Pairing the squares of a quadratic Hamiltonian

A particle in the plane has coordinates x, y and momenta p, q, with [x, p] = [y, q] = i. Find the lowest energy E₀ of H = (−y + p + q)² + (3x + q)² + (2x − 2y + q)² + (y − x)².

E₀ is rounded down, and the product state's energy is rounded up. Percentages come from the rounded numbers as printed.

Number the squared operators in order, with [Lⱼ, Lₖ] = icⱼₖ. Then Lⱼ² + Lₖ² ≥ |cⱼₖ|, the difference being (Lⱼ ± iLₖ)†(Lⱼ ± iLₖ). The pairings give
  c₁₂ = −3 − 1 = −4 and c₃₄ = −1: H ≥ 5
  c₁₃ = −2 − 1 + 2 = −1 and c₄₂ = 1: H ≥ 2
  c₁₄ = 1 − 1 = 0 and c₂₃ = 2: H ≥ 2

Rotating L₂, L₃ and L₄ keeps H, and turns the first pairing's bound into n·(e ± b) for any unit vector n, where e and b are the two columns above. A rotation of all four makes two pairs that commute with each other, so the best n is sharp. Here e + b = (−5, 0, 2) and e − b = (−3, −2, −2), with squared lengths 29 and 17. So E₀ = √29 > 5.3851.

With symmetrized products, H = 14x² − 10xy + 10xq + 6y² − 2yp − 6yq + p² + 2pq + 3q². The best centred product state has √(14·1) + √(6·3 − 3²) = 3 + √14 < 6.7417, which is 25% too high, while the best plain pairing, 5, is 7.2% too low.